Closed-form bounds for a C₂₃H₁₇ radical with four hexagons in the Hubbard model

The molecule is C₂₃H₁₇, with the SMILES C=Cc1cccc2cc3cc([CH]c4ccccc4)ccc3cc12. Its 23 carbons, numbered in that order, have one π orbital each, and the 26 bonds are 1–2–…–18, 19–20–21–22–23, 3–23, 7–23, 9–21, 11–19 and 13–18. The Hamiltonian is H = −t Σ hᵢⱼ + U Σ nᵢ↑nᵢ↓, where hᵢⱼ = Σσ (c†ᵢσ cⱼσ + h.c.) hops along a bond. Here t = 1 and U = 2, so energies are in units of t.

We bracket E₀, the lowest energy of this finite lattice model with 23 π electrons, from the bond graph and its spectrum. Working figures are rounded, while bounds come from interval arithmetic.

Bounds are rounded outwards (lower ones down, upper ones up), and working figures to the nearest. Gaps and percentages come from the printed bounds, and a percentage after “at least” is rounded down.

The graph is bipartite, with the 12 atoms 2, 4, 6, 8, 10, 12, 14, 16, 18, 19, 21 and 23 on one sublattice and 11 on the other, so by Lieb's theorem the ground state has spin 1/2. Its adjacency matrix A has one zero eigenvalue, and the others are ±x, where y = x² solves y¹¹ − 26y¹⁰ + 289y⁹ − … − 184 = 0. So x = 2.4617, 2.2132, 2.0438, 1.6482, 1.5329, 1.2414, 1.2078, 1 (twice), 0.7972 and 0.4034. Dropping the repulsion gives E₀ ≥ −2Σx ≥ −31.100.

Langer and Mattis's bound splits H − 11.5 by spin, into two copies of Tσ + 0.5Σsᵢ(nᵢσ − ½), where Tσ is one spin's hopping and sᵢ = 2nᵢ,−σ − 1 = ±1 is conserved. With s the diagonal matrix of those signs, each is at least −½tr√(A² + 0.25 − 0.5(As + sA)). Changing sign on one sublattice reverses only the last term, so by concavity it can be dropped:
E₀ ≥ 11.5 − tr√(A² + 0.25) ≈ 11.5 − 2(2.5120 + 2.2690 + 2.1041 + 1.7224 + 1.6124 + 1.3383 + 1.3072 + 2×1.1180 + 0.9410 + 0.6424) − 0.5 = −22.3696, and the certified bound is E₀ ≥ −22.370.

Counting closed walks avoids the eigenvalues. From tr A² = 52, Jensen's inequality gives E₀ ≥ 11.5 − 23√(52/23 + 0.25) ≥ −24.946. The graph has 26 bonds, 36 two-bond paths, 49 three-bond paths, seven three-armed stars and four 6-cycles, so tr A⁴ = 2×26 + 4×36 = 196 and tr A⁶ = 2×26 + 12×36 + 6×49 + 12×7 + 12×4 = 910. The Gauss rule with these moments of y = x² has nodes at the roots of 902y² − 5369y + 4452, 0.9958 and 4.9565, with weights 15.6537 and 7.3463. It can only overestimate √(y + 0.25), whose fourth derivative is negative, so E₀ ≥ −22.735, which recovers 86% of the 2.576 that Jensen lost.

For upper bounds, let the two spins fill the negative levels of −A with opposite staggered potentials ±Δ. At Δ = 0.2, with ω = √(x² + Δ²), each eigenvalue ±x contributes −x²/ω to the hopping energy and Δ/ω to the total staggered moment.

x | eigenvalues | ω | x²/ω | Δ/ω
2.4617 | 2 | 2.4698 | 2.4536 | 0.0810
2.2132 | 2 | 2.2222 | 2.2042 | 0.0900
2.0438 | 2 | 2.0536 | 2.0340 | 0.0974
1.6482 | 2 | 1.6603 | 1.6362 | 0.1205
1.5329 | 2 | 1.5459 | 1.5200 | 0.1294
1.2414 | 2 | 1.2574 | 1.2256 | 0.1591
1.2078 | 2 | 1.2242 | 1.1916 | 0.1634
1.0000 | 4 | 1.0198 | 0.9806 | 0.1961
0.7972 | 2 | 0.8219 | 0.7732 | 0.2433
0.4034 | 2 | 0.4503 | 0.3614 | 0.4441
0.0000 | 1 | 0.2000 | 0.0000 | 1.0000

The hopping energy is −30.7220, and the moment per atom is m = 0.21047. Each atom's double occupancy is (1 − mᵢ²)/4, and uneven moments only lower the total, so this spin-density wave's repulsion is at most 11.5(1 − m²) ≈ 10.9906, and E₀ ≤ −19.731. A self-consistent unrestricted determinant reaches −19.808, with |n↑ − n↓| = 0.54 (12), 0.40 (1), 0.38 (10), 0.34 (8), 0.28 (22), 0.26 (2, 6), 0.24 (4, 19, 20), 0.22 (14, 18), 0.20 (3, 16), 0.19 (5, 11), 0.16 (9, 21, 23), 0.15 (13, 15, 17) and 0.14 (7) on the atoms in brackets.

A product of singlets puts the six-electron ground state on the hexagons {3, 4, 5, 6, 7, 23}, {9, 10, 11, 19, 20, 21} and {13, 14, 15, 16, 17, 18} (at most −5.4094 each) and the two-electron one on 1–2 (1 − √5 = −1.2361), and leaves one electron on each of atoms 8, 12 and 22. The other seven bonds average to zero, so E₀ ≤ −17.464.

With the unrestricted determinant, −22.370 ≤ E₀ ≤ −19.808, a gap of 13% of that state's binding energy from separate atoms. A matrix-product state of bond dimension 200 reaches −21.256, so at least 56% of that gap is on the upper side. Redoing the closed-form constructions at other U gives:

U | E₀ ≥ | ≤ spin-density wave | ≤ product of singlets | gap to the best of these
0.5 | −28.504 | −28.229 | −23.591 | 0.97%
1 | −26.205 | −25.367 | −21.364 | 3.3%
4 | −16.934 | −11.953 | −11.834 | 42%
8 | −10.964 | −6.353 | −6.616 | 66%
16 | −6.164 | −3.230 | −3.427 | 80%